A particle in a polyiamond of 42 triangles

·· ·· ·· ·· ·· ·· ·· ▲A ·· ·· ·· ··
·· ·· ▲B ▼C ▲D ▼E ▲F ▼G ▲H ▼I ·· ··
·· ▲J ▼K ▲L ▼M ▲N ▼O ▲P ▼Q ▲R ·· ··
▲S ▼T ▲U ▼V ▲W ▼X ▲Y ▼Z ▲a ▼b ▲c ··
·· ·· ·· ▲d ▼e ▲f ▼g ▲h ▼i ▲j ▼k ▲l
·· ·· ·· ·· ▲m ▼n ▲o ·· ·· ▼p ·· ··

These equilateral triangles of side 1 are joined along their common edges. Bound the lowest eigenvalue λ₁ of the continuum −∇² with hard walls. Is the uncorrected Crouzeix–Raviart level a lower bound?

Bounds are rounded outwards (lower ones down, upper ones up), and the tabulated levels μ are rounded down. Gaps and percentages come from the printed numbers.

The area is 21√3/2, so Faber–Krahn gives λ₁ ≥ 0.9990. Along the three lattice directions, chord lengths ℓ are at most (6, 5, 5) in W and Z; (5, 5, 5) in O, P, Q, e and f; (6, 5, 4) in X and Y. Each chord costs at least π²/ℓ², |∇ψ|² is 2/3 of the three squared derivatives' sum, and no triangle, listed or not, has a smaller Σ1/ℓ² than the first, so λ₁ ≥ (2π²/3)(1/36 + 1/25 + 1/25) ≥ 0.7091.

Crouzeix–Raviart functions are linear on each triangle and match only at edge midpoints. Their lowest level μ obeys μu = 16u − 4s, where s sums u over the other edges of an edge's two triangles. By Collatz–Wielandt, the largest s/u for any positive u on the 51 inner edges bounds μ from below:

edge | u | s | s/u ≤
AG | 21 | 43 + 35 = 78 | 3.715
BC | 13 | 21 + 27 = 48 | 3.693
BK | 21 | 13 + 21 + 43 = 77 | 3.667
CD | 27 | 13 + 32 + 53 = 98 | 3.630
DE | 32 | 27 + 53 + 38 = 118 | 3.688
DM | 53 | 27 + 32 + 61 + 77 = 197 | 3.717
EF | 38 | 32 + 43 + 66 = 141 | 3.711
FG | 43 | 21 + 38 + 66 + 35 = 160 | 3.721
FO | 66 | 38 + 43 + 84 + 79 = 244 | 3.697
GH | 35 | 21 + 43 + 21 + 43 = 128 | 3.658
HI | 21 | 35 + 43 = 78 | 3.715
HQ | 43 | 35 + 21 + 64 + 37 = 157 | 3.652
JK | 21 | 21 + 12 + 43 = 76 | 3.620
JT | 12 | 21 + 8 + 15 = 44 | 3.667
KL | 43 | 21 + 21 + 61 + 54 = 157 | 3.652
LM | 61 | 53 + 43 + 54 + 77 = 227 | 3.722
LV | 54 | 43 + 61 + 35 + 61 = 200 | 3.704
MN | 77 | 53 + 61 + 84 + 88 = 286 | 3.715
NO | 84 | 66 + 77 + 88 + 79 = 310 | 3.691
NX | 88 | 77 + 84 + 79 + 86 = 326 | 3.705
OP | 79 | 66 + 84 + 64 + 79 = 293 | 3.709
PQ | 64 | 43 + 79 + 79 + 37 = 238 | 3.719
PZ | 79 | 79 + 64 + 82 + 69 = 294 | 3.722
QR | 37 | 43 + 64 + 29 = 136 | 3.676
Rb | 29 | 37 + 46 + 24 = 107 | 3.690
ST | 8 | 12 + 15 = 27 | 3.375
TU | 15 | 12 + 8 + 35 = 55 | 3.667
UV | 35 | 54 + 15 + 61 = 130 | 3.715
VW | 61 | 54 + 35 + 79 + 59 = 227 | 3.722
WX | 79 | 88 + 61 + 59 + 86 = 294 | 3.722
We | 59 | 61 + 79 + 29 + 48 = 217 | 3.678
XY | 86 | 88 + 79 + 82 + 71 = 320 | 3.721
YZ | 82 | 79 + 86 + 71 + 69 = 305 | 3.720
Yg | 71 | 86 + 82 + 53 + 43 = 264 | 3.719
Za | 69 | 79 + 82 + 46 + 49 = 256 | 3.711
ab | 46 | 29 + 69 + 49 + 24 = 171 | 3.718
ai | 49 | 69 + 46 + 34 + 32 = 181 | 3.694
bc | 24 | 29 + 46 + 14 = 89 | 3.709
ck | 14 | 24 + 19 + 9 = 52 | 3.715
de | 29 | 59 + 48 = 107 | 3.690
ef | 48 | 59 + 29 + 53 + 35 = 176 | 3.667
fg | 53 | 71 + 48 + 35 + 43 = 197 | 3.717
fn | 35 | 48 + 53 + 13 + 13 = 127 | 3.629
gh | 43 | 71 + 53 + 34 = 158 | 3.675
hi | 34 | 49 + 43 + 32 = 124 | 3.648
ij | 32 | 49 + 34 + 19 + 14 = 116 | 3.625
jk | 19 | 14 + 32 + 14 + 9 = 69 | 3.632
jp | 14 | 32 + 19 = 51 | 3.643
kl | 9 | 14 + 19 = 33 | 3.667
mn | 13 | 35 + 13 = 48 | 3.693
no | 13 | 35 + 13 = 48 | 3.693

So μ ≥ 16 − 4×294/79 = 88/79, from PZ and WX. Liu's bound 1/λ₁ ≤ 1/μ + (0.1893h)² allows for what such functions miss on triangles of side h. With h = 1 it gives λ₁ ≥ 1.071. From above, take a continuous piecewise linear ψ with these values on the lattice with h = 1/2, where dots lie on the wall:

                                 ·
                               ·   ·
             ·   ·   ·   ·   ·   3   ·   ·   ·
           ·   4   6   7   8   8   6   2   ·
         ·   5   9  12  14  14  12   8   ·
       ·   4   9  13  17  19  18  14   7   ·
     ·   3   6  11  16  19  20  18  13   6   ·
   ·   1   3   6  10  16  18  18  15  10   5   ·
 ·   ·   ·   ·   ·   9  13  14  13  10   7   3   ·
               ·   3   7   8   8   7   5   3   1   ·
             ·   ·   ·   3   ·   ·   ·   2   ·   ·   ·
                   ·   1   1   ·       ·   ·
                 ·   ·   ·   ·   ·       ·

With Σψ² = 6783 and Σψψ′ = 18577 over neighbouring pairs, λ₁ ≤ 32(20349 − 18577)/(20349 + 18577) ≤ 1.457. On finer meshes, the same two methods give:

h | edges | μ | lower | upper | gap/upper | time
1/2 | 228 | 1.294 | 1.279 | 1.445 | 11% | 10 ms
1/4 | 960 | 1.3345 | 1.3305 | 1.3900 | 4.3% | 20 ms
1/8 | 3936 | 1.3498 | 1.3487 | 1.3713 | 1.6% | 60 ms
1/16 | 15936 | 1.3558077 | 1.35555 | 1.36435 | 0.64% | 0.9 s (also bounding λ₂ to λ₅)

Given λ₂ ≥ 2.86 from the last mesh, Lehmann–Goerisch with 3417 quartic functions narrows this to 1.359914 ≤ λ₁ ≤ 1.359951.

At h = 1, μ ≈ 1.187. With λ₁ ≈ 1.35993, and from h = 1 to 1/16, μ/λ₁ − 1 is −13%, −4.8%, −1.9%, −0.74% and −0.30%. So μ isn't seen to exceed λ₁ on these meshes, though only Liu's term guarantees a bound. That term accounts for 19% of the slack at h = 1/2 and 5.9% at 1/16.